Onsager's bound for Fm⁴²⁺

In atomic units and in the continuum, 58 electrons around a fixed charge 100 have H = Σ (pᵢ²/2 − 100/rᵢ) + Σ 1/rᵢⱼ, with 1653 pairs. Bound the lowest energy E.

Final and intermediate bounds are rounded outwards (lower ones down, upper ones up), with their coefficients rounded in the safe direction. Gaps and percentages come from the printed numbers.

1. Bare shells. The repulsion is positive and can be dropped. The levels −5000/n², with 2n² places each, fill as 2, 8, 18, 30, so E ≥ −5000·(2 + 8/4 + 18/9 + 30/16) ≥ −39380.

2. Screened shells. Let v = δ/(e^(δr) − 1). Lowering the centrifugal 1/r² to v² + δv makes −100v solvable (Eckart), with levels −(100/n − nδ/2)²/2 for all ℓ < n. Once n²δ ≥ 200 a level counts as 0, which is higher. Their filled sum is at least
S = −(100 − δ/2)² − 4(50 − δ)² − 9(100/3 − 3δ/2)² − 15(25 − 2δ)² = −39375 + 2900δ − 169δ²/2.
A cloud with potential Q(1/r − v) turns p²/2 − 100/r into Q/100 of the screened operator plus 1 − Q/100 of the bare one, and each is filled separately.

3. Onsager's inequality. The kernel (1 − e^(−μr))/r < 1/r is positive definite, and completing its square about a potential u(r)/r with u(0) = 0 gives Σ 1/rᵢⱼ ≥ Σ u(rᵢ)/rᵢ − ½∫(u′² + u″²/μ²)dr − 29μ. For u = Q(1 − rv) the integral term is Q²(δ + δ³/(5μ²))(15 − π²)/36, and (15 − π²)/36 < 1/7. The best μ/δ is near (2Q²/1015)^(1/3). Here and below, the rows show the best Q from a scan of integers, and a few others.
Q = 29, μ = 1.2δ: E ≥ (29/100)S − (71/100)·39380 − (841/7 + 841/(35·1.2²) + 58·1.2/2)δ ≥ −39380 + 669.3δ − 24.51δ², at least −34820 for δ = 14.
Q = 43, μ = 1.5δ: E ≥ (43/100)S − (57/100)·39380 − (1849/7 + 1849/(35·1.5²) + 58·1.5/2)δ ≥ −39380 + 915.8δ − 36.34δ², at least −33620 for δ = 13.
Q = 58, μ = 1.9δ: E ≥ (29/50)S − (21/50)·39380 − (3364/7 + 3364/(35·1.9²) + 58·1.9/2)δ ≥ −39380 + 1119δ − 49.01δ², at least −33010 for δ = 11.
Q = 65, μ = 2δ: E ≥ (13/20)S − (7/20)·39380 − (4225/7 + 4225/(35·2²) + 58·2/2)δ ≥ −39380 + 1193δ − 54.93δ², at least −32910 for δ = 11.

4. A trial state. For this bound, take the filling 1s² 2p⁶ 2s² 3d¹⁰ 3s² 3p⁶ 4f¹⁴ 4s² 4p⁶ 4d⁸, which needn't be the atom's own. Average over determinants and drop exchange. By Newton's theorem each pair repels by at most ⟨1/r⟩ of its later member, so each subshell sees a point charge Z* and can be hydrogenic. Within a nodeless one there is a further factor 1 − C(4n, 2n)/16ⁿ, at most 5/8 for 1s, 0.73 for 2p, 0.78 for 3d and 0.81 for 4f. Some combination of hydrogenic 3d and 4d is orthogonal to the 3d already chosen, and serves as 4d with energy at most −Z*²/32; likewise for 2s, 3s, 3p, 4s and 4p.
1s²: Z* = 100 − 5/16 = 99.6875, energy −2·99.6875²/2 ≤ −9937
2p⁶: Z* = 100 − 2 − 2.5·0.73 = 96.175, energy −6·96.175²/8 ≤ −6937
2s²: Z* = 100 − 8 − 0.5 = 91.5, energy −2·91.5²/8 ≤ −2093
3d¹⁰: Z* = 100 − 10 − 4.5·0.78 = 86.49, energy −10·86.49²/18 ≤ −4155
3s²: Z* = 100 − 20 − 0.5 = 79.5, energy −2·79.5²/18 ≤ −702
3p⁶: Z* = 100 − 22 − 2.5 = 75.5, energy −6·75.5²/18 ≤ −1900
4f¹⁴: Z* = 100 − 28 − 6.5·0.81 = 66.735, energy −14·66.735²/32 ≤ −1948
4s²: Z* = 100 − 42 − 0.5 = 57.5, energy −2·57.5²/32 ≤ −206
4p⁶: Z* = 100 − 44 − 2.5 = 53.5, energy −6·53.5²/32 ≤ −536
4d⁸: Z* = 100 − 50 − 3.5 = 46.5, energy −8·46.5²/32 ≤ −540
The sum is −28954, and rounding up, E ≤ −28950.

Result: −32910 ≤ E ≤ −28950. Relative to the trial state's total binding, 28950, the gaps are 36.0% (no repulsion) and 13.7% (Onsager). Screening with Q = 65 closes 62.0% of the first gap.

Uncertified slack: at Q = 65 and δ = 11 the true one-particle levels are 1s² −4652, 2s² −932, 2p⁶ −925, 3s² −285, 3p⁶ −279, 3d¹⁰ −267, 4s² −102, 4p⁶ −98, 4d¹⁰ −89, 4f¹² −75. They sum to about −24214, against (13/20)S − (7/20)·39380 ≈ −25288, so step 2 loses 1074. A numerical mean field with exchange gives −30329, which is 1379 below the trial bound. That leaves 1507 of the gap 3960 to Onsager's step and that estimate's own error.

Second case. Onsager's bound for Nh⁵⁵⁺. 58 electrons around a fixed charge 113 have H = Σ (pᵢ²/2 − 113/rᵢ) + Σ 1/rᵢⱼ, with 1653 pairs.

1. Bare shells. The levels −12769/(2n²), with 2n² places each, fill as 2, 8, 18, 30, so E ≥ −(12769/2)·(2 + 8/4 + 18/9 + 30/16) = −804447/16 ≥ −50280.

2. Screened shells. Their filled sum is at least
S = −(113 − δ/2)² − 4(113/2 − δ)² − 9(113/3 − 3δ/2)² − 15(113/4 − 2δ)² = −804447/16 + 3277δ − 169δ²/2.

3. Onsager's inequality. The kernel (1 − e^(−μr))/r < 1/r is positive definite, and completing its square about a potential u(r)/r with u(0) = 0 gives Σ 1/rᵢⱼ ≥ Σ u(rᵢ)/rᵢ − ½∫(u′² + u″²/μ²)dr − 29μ. The best μ/δ is near (2Q²/1015)^(1/3).
Q = 29, μ = 1.2δ: E ≥ (29/113)S − (84/113)·50280 − (841/7 + 841/(35·1.2²) + 58·1.2/2)δ ≥ −50280 + 669.3δ − 21.69δ², at least −45130 for δ = 15.
Q = 43, μ = 1.5δ: E ≥ (43/113)S − (70/113)·50280 − (1849/7 + 1849/(35·1.5²) + 58·1.5/2)δ ≥ −50280 + 915.8δ − 32.16δ², at least −43770 for δ = 14.
Q = 58, μ = 1.9δ: E ≥ (58/113)S − (55/113)·50280 − (3364/7 + 3364/(35·1.9²) + 58·1.9/2)δ ≥ −50280 + 1119δ − 43.38δ², at least −43070 for δ = 13.
Q = 68, μ = 2.1δ: E ≥ (68/113)S − (45/113)·50280 − (4624/7 + 4624/(35·2.1²) + 58·2.1/2)δ ≥ −50280 + 1220δ − 50.85δ², at least −42970 for δ = 12.

4. A trial state.
1s²: Z* = 113 − 5/16 = 112.6875, energy −2·112.6875²/2 ≤ −12698
2p⁶: Z* = 113 − 2 − 2.5·0.73 = 109.175, energy −6·109.175²/8 ≤ −8939
2s²: Z* = 113 − 8 − 0.5 = 104.5, energy −2·104.5²/8 ≤ −2730
3d¹⁰: Z* = 113 − 10 − 4.5·0.78 = 99.49, energy −10·99.49²/18 ≤ −5499
3s²: Z* = 113 − 20 − 0.5 = 92.5, energy −2·92.5²/18 ≤ −950
3p⁶: Z* = 113 − 22 − 2.5 = 88.5, energy −6·88.5²/18 ≤ −2610
4f¹⁴: Z* = 113 − 28 − 6.5·0.81 = 79.735, energy −14·79.735²/32 ≤ −2781
4s²: Z* = 113 − 42 − 0.5 = 70.5, energy −2·70.5²/32 ≤ −310
4p⁶: Z* = 113 − 44 − 2.5 = 66.5, energy −6·66.5²/32 ≤ −829
4d⁸: Z* = 113 − 50 − 3.5 = 59.5, energy −8·59.5²/32 ≤ −885
The sum is −38231, and rounding up, E ≤ −38230.

Result: −42970 ≤ E ≤ −38230. Relative to the trial state's total binding, 38230, the gaps are 31.5% (no repulsion) and 12.4% (Onsager). Screening with Q = 68 closes 60.7% of the first gap.

Uncertified slack: at Q = 68 and δ = 12 the true one-particle levels are 1s² −5987, 2s² −1231, 2p⁶ −1224, 3s² −397, 3p⁶ −390, 3d¹⁰ −377, 4s² −153, 4p⁶ −148, 4d¹⁰ −138, 4f¹² −122. They sum to about −32722, against (68/113)S − (45/113)·50280 ≈ −33937, so step 2 loses 1215. A numerical mean field with exchange gives −39895, which is 1665 below the trial bound. That leaves 1860 of the gap 4740 to Onsager's step and that estimate's own error.